Three charges, L = 1 with even parity: a moment bootstrap for the energy, and which identities to add

Particles 1, 2 and 3 move with masses 1, 2 and 0.5 and charges −1, −1 and 2, and their centre of mass is at rest. The distances of 1 and 2 from 3 are a and b, and from each other u. Throughout, ∇² stands for Σ∇ᵢ²/mᵢ and ∇f·∇g for Σ∇ᵢf·∇ᵢg/mᵢ, summed over the moving particles. E is the lowest level with orbital angular momentum 1 and even parity. In units with ħ = 1, in which the Coulomb energy of unit charges at unit distance is 1,
  H = −∇²/2 + V, with V = −2/a − 2/b + 1/u.
A large variational calculation gives E ≈ −0.277572 (computed), and the continuum for this symmetry starts at −0.2 (the symmetry rules out s orbitals). The task is to prove a lower bound without a basis set.

The configurations are |a − b| ≤ u ≤ a + b. The cosines of the triangle's angles at 1, 2 and 3 are c₁ = (a² + u² − b²)/(2au), c₂ = (b² + u² − a²)/(2bu) and c = (a² + b² − u²)/(2ab). The Cartesian coordinates x₁, y₁, x₂, y₂ are measured from 3. The lowest state with angular momentum 0 about the z axis is unique and has no nodes beyond those that its symmetry forces, so it is χ times a function of a, b and u, where χ = x₁y₂ − y₁x₂. As ∇²χ = 0, ∇²(χf) = χΔf, where Δf = ∇²f + 2∇χ·∇f/χ. Then
  |∇a|² = 3, |∇b|² = 5/2, |∇u|² = 3/2, ∇a·∇b = 2c, ∇a·∇u = c₁, ∇b·∇u = c₂/2, Δa = 12/a, Δb = 10/b, Δu = 6/u.

Let ψ be the lowest state, ⟨X⟩ the mean of X with weight |ψ|², and g = ∇ ln(ψ/χ). For any function f, ⟨f(H − E)⟩ = 0, which after integrating by parts reads
  ⟨f|g|²/2 + f(V − E) − Δf/4⟩ = 0.
For any vector field Y, integrating by parts gives
  ⟨Y·g + div Y/2⟩ = 0,
where div includes the weight |χ|², so that div(h∇v) = ∇h·∇v + hΔv. Here Y and ∇f must stay bounded near the charges, have no jumps, and grow at most like a power, so that no boundary term is left. The bootstrap keeps a few of these identities, forgets that they come from a wave function, and allows any probability distribution of the configuration and of g that satisfies them. The bound is the lowest energy of any allowed distribution. An identity that this distribution already satisfies can't improve it alone. One that it violates may not either, if other distributions tie with it. To prove a bound, add the identities with multipliers, so that f and Y become sums, and κ multiplies the virial theorem, ⟨|g|²/2 − V′/2⟩ = 0, where V′ is the derivative of V with respect to a dilation, which multiplies each term by its degree in length. Completing the square in g gives
  ⟨f(V − E) − κV′/2 − Δf/4 + div Y/2 − |Y|²/(2(f + κ))⟩ ≤ 0, provided that f ≥ 0 and f + κ ≥ 0.
So if the function in these brackets is nowhere negative with E₀ in place of E, then (E − E₀)⟨f⟩ ≥ 0, and E ≥ E₀. “Proved” means that this was verified rigorously for all configurations by Bernstein subdivision. Proved bounds are rounded down, and the gaps and their percentages come from the bounds and E as printed. Limits are for ε → 0⁺, and a vanishing probability can still add to a mean that is large there. The distributions are rounded, so they meet even the kept identities only to within about 3% of their terms.

Each round scans a list of 28 simple identities for single additions, taking each f with its matching Y. It also looks for groups, by adding all the identities up to some degree and, if they gain, dropping the least useful in turn. It sets aside additions that gain too little, are numerically doubtful, or would bring more than 8 new identities or 20 in all. Of the rest it keeps the one with the largest estimate of ln(old gap/new gap)/(n + 1), even if another has a better bound. Here n is the number of identities added, and the gap is to the computed E. Any other additions shown are picked afterwards, and only if their bounds are worse and don't nearly tie. The tests on the distributions also come afterwards, and play no part in the choice.

Start with (1), (2) and (3):
  (1) f = 1: ⟨|g|²⟩/2 − 2⟨1/a⟩ − 2⟨1/b⟩ + ⟨1/u⟩ − E = 0.
  (2) Y = ∇a: ⟨∇a·g⟩ + 6⟨1/a⟩ = 0.
  (3) Y = ∇b: ⟨∇b·g⟩ + 5⟨1/b⟩ = 0.
With f = 1 and Y = 0.334∇a + 0.4∇b, E ≥ −0.64 is proved, which leaves a gap of 0.36 to the computed E.
The allowed distribution with the lowest energy is about this one (computed), which no wave function has:
  probability 1 at a = 1/ε + 10, b = 10, u = 1/ε (particle 1 far away, in line on the same side of 3), with g = −0.334∇a − 0.4∇b
  probability 0.3ε at a = ε, b = 10 + ε, u = 10 (particle 1 at 3, in line on the same side of 3), with g = −0.334∇a − 0.4∇b
  probability 0.23ε at a = 10 + ε, b = ε, u = 10 (particle 2 at 3, in line on the same side of 3), with g = −0.334∇a − 0.4∇b

Round 1. Some of the candidate identities, tested on this distribution with E = −0.64:
  (4) Y = ∇u: ⟨∇u·g⟩ + 3⟨1/u⟩ = 0.
    Here the left side is −0.134 + 0 ≈ −0.134.
  (5) f = b: ⟨b|g|²⟩/2 − 5⟨1/b⟩/2 − 2 − 2⟨b/a⟩ + ⟨b/u⟩ − E⟨b⟩ = 0.
    Here the left side is 6.35 − 0.83 − 2.00 − 6.00 + 0 + 6.40 ≈ 3.92.
  (6) Y = b∇a: ⟨b∇a·g⟩ + 6⟨b/a⟩ + ⟨c⟩ = 0.
    Here the left side is −18.0 + 18.0 + 1.0 ≈ 1.0.
  (7) f = a: ⟨a|g|²⟩/2 − 3⟨1/a⟩ − 2 − 2⟨a/b⟩ + ⟨a/u⟩ − E⟨a⟩ = 0.
    Here the left side tends to +∞.
  (8) Y = a∇b: ⟨a∇b·g⟩ + 5⟨a/b⟩ + ⟨c⟩ = 0.
    Here the left side tends to −∞.
  (9) Y = a∇u: ⟨a∇u·g⟩ + 3⟨a/u⟩ + ⟨c₁⟩/2 = 0.
    Here the left side tends to −∞.
  (10) The virial theorem, from ⟨[H, G]⟩ = 0 for the generator G of dilations: ⟨|g|²⟩/2 − ⟨1/a⟩ − ⟨1/b⟩ + ⟨1/u⟩/2 = 0.
    Here the left side is 0.635 − 0.300 − 0.330 + 0 ≈ 0.005.
  (11) Y = a∇a: ⟨a∇a·g⟩ + 15/2 = 0.
    Here the left side tends to −∞.
  (12) Y = b∇b: ⟨b∇b·g⟩ + 25/4 = 0.
    Here the left side is −16.7 + 6.3 ≈ −10.4.
Adding identities to those kept so far would give (computed):
  (4): no gain (meaning under about 1% of what is left to gain)
  (5), (6), (7), (8) and (9): E ≥ −0.32
  (10): no gain
  (7), (8) and (11): no gain
  (5), (6) and (12): no gain
Keep (5), (6), (7), (8) and (9). Leaving one of them out would give, for example (computed):
  (5), (6), (7) and (8) alone: E ≥ −0.34
With f = 1 + 0.332a + 0.261b and Y = (0.6 + 0.12b)∇a + (0.7 + 0.14a)∇b + 0.08a∇u, E ≥ −0.318 is proved, which leaves a gap of 0.040.
The allowed distribution with the lowest energy is about this one (computed), which no wave function has:
  probability 0.76 at a = 6.6, b = 3.6, u = 6.8 (78° apart as seen from 3), with g = −0.25∇a − 0.393∇b − 0.128∇u
  probability 0.24 at a = 3, b = 10, u = 7 (in line on the same side of 3), with g = −0.391∇a − 0.243∇b − 0.052∇u
  probability ε² at a = 1/ε², b = 1/ε, u = 1/ε² + 1/ε (both far away, in line on opposite sides of 3), with g = −0.422∇b − 0.241∇u
  probability 0.74ε² at a = 1/ε, b = 1/ε² + 1/ε, u = 1/ε² (both far away, in line on the same side of 3), with g = −0.46∇a

Round 2. Some of the candidate identities, tested on this distribution with E = −0.318:
  (4) as above.
    Here the left side is −0.310 + 0.438 ≈ 0.128.
  (13) Y = b∇u: ⟨b∇u·g⟩ + 3⟨b/u⟩ + ⟨c₂⟩/4 = 0.
    Here the left side is −0.48 + 2.24 + 0.12 ≈ 1.88.
Adding identities to those kept so far would give (computed):
  (4): E ≥ −0.310
  (13): E ≥ −0.314
Keep (4). With f = 1 + 0.18a + 0.13b and Y = (0.425 + 0.059b)∇a + (0.47 + 0.087a)∇b + (0.3 + 0.01a)∇u, E ≥ −0.312 is proved, which leaves a gap of 0.034.
The allowed distribution with the lowest energy is about this one (computed), which no wave function has:
  probability 0.55 at a = 8.4, b = 3.6, u = 7.8 (68° apart as seen from 3), with g = −0.214∇a − 0.403∇b − 0.129∇u
  probability 0.45 at a = 3.9, b = 7.6, u = 7.3 (71° apart as seen from 3), with g = −0.325∇a − 0.301∇b − 0.126∇u
  probability 0.62ε² at a = 1/ε², b = 1/ε, u = 1/ε² + 1/ε (both far away, in line on opposite sides of 3), with g = −0.483∇b − 0.056∇u
  probability 0.59ε² at a = 1/ε, b = 1/ε² + 1/ε, u = 1/ε² (both far away, in line on the same side of 3), with g = −0.454∇a
  probability 0.0077ε² at a = ε², b = ε + ε², u = ε (both at 3, in line on the same side of 3), with g = −0.425∇a − 0.47∇b − 0.3∇u
  probability 0.0073ε² at a = ε + ε², b = ε², u = ε (both at 3, in line on the same side of 3), with g = −0.425∇a − 0.47∇b − 0.3∇u

Round 3. Some of the candidate identities, tested on this distribution with E = −0.312:
  (14) Y = u∇a: ⟨u∇a·g⟩ + 6⟨u/a⟩ + ⟨c₁⟩/2 = 0.
    Here the left side is −8.73 + 8.12 + 0.29 ≈ −0.32.
  (11) as above.
    Here the left side is −6.44 + 7.50 ≈ 1.06.
  (15) f = a²: ⟨a²|g|²⟩/2 − 15/2 − 2⟨a²/b⟩ + ⟨a²/u⟩ − 2⟨a⟩ − E⟨a²⟩ = 0.
    Here the left side tends to +∞.
  (16) Y = a²∇b: ⟨a²∇b·g⟩ + 5⟨a²/b⟩ + 2⟨ac⟩ = 0.
    Here the left side tends to −∞.
  (10) as above.
    Here the left side is 0.374 − 0.189 − 0.219 + 0.066 ≈ 0.032.
  (13) as above.
    Here the left side is −1.82 + 2.17 + 0.11 ≈ 0.46.
Adding identities to those kept so far would give (computed):
  (10), (11), (14), (15) and (16): E ≥ −0.299
  (10): E ≥ −0.308
  (13): no gain
Keep (10), (11), (14), (15) and (16). Leaving one of them out would give, for example (computed):
  (11), (14), (15) and (16) alone: E ≥ −0.301
  (10), (14), (15) and (16) alone: E ≥ −0.305
With f = 1 + 0.215a + 0.165b + 0.0025a², Y = (0.58 + 0.03a + 0.101b − 0.046u)∇a + (0.583 + 0.1a + 0.001a²)∇b + (0.07a − 0.01)∇u and κ = 0.5, E ≥ −0.3 is proved, which leaves a gap of 0.022.

Round 4. Some of the candidate identities:
  (17) f = bu: ⟨bu|g|²⟩/2 − 3⟨b/u⟩/2 − 5⟨u/b⟩/2 − 2⟨bu/a⟩ + ⟨b⟩ − 2⟨u⟩ − ⟨c₂⟩/4 − E⟨bu⟩ = 0.
  (18) Y = bu∇a: ⟨bu∇a·g⟩ + 6⟨bu/a⟩ + ⟨bc₁⟩/2 + ⟨uc⟩ = 0.
  (19) Y = bu∇b: ⟨bu∇b·g⟩ + 25⟨u⟩/4 + ⟨bc₂⟩/4 = 0.
  (20) Y = bu∇u: ⟨bu∇u·g⟩ + 15⟨b⟩/4 + ⟨uc₂⟩/4 = 0.
  (21) Y = u∇b: ⟨u∇b·g⟩ + 5⟨u/b⟩ + ⟨c₂⟩/4 = 0.
Adding identities to those kept so far would give (computed):
  (13): E ≥ −0.2960
  (17), (18), (19) and (20): E ≥ −0.2909
  (21): E ≥ −0.2967
Keep (17), (18), (19) and (20). Leaving one of them out would give, for example (computed):
  (17), (18) and (19) alone: E ≥ −0.2977
  (17), (18) and (20) alone: E ≥ −0.2935
With f = 1 + 0.275a − 0.053b + 0.0104a² + 0.0404bu, Y = (0.731 + 0.04a + 0.03b − 0.05u + 0.0135bu)∇a + (0.596 + 0.14a + 0.005a² + 0.0046bu)∇b + (−0.3 + 0.06a + 0.012bu)∇u and κ = 1, E ≥ −0.2914 is proved, which leaves a gap of 0.014.
One more round was tried, but did not end in a better proved bound.

With 18 identities, the gap is 3.8% of the first one, and 18% of the binding energy.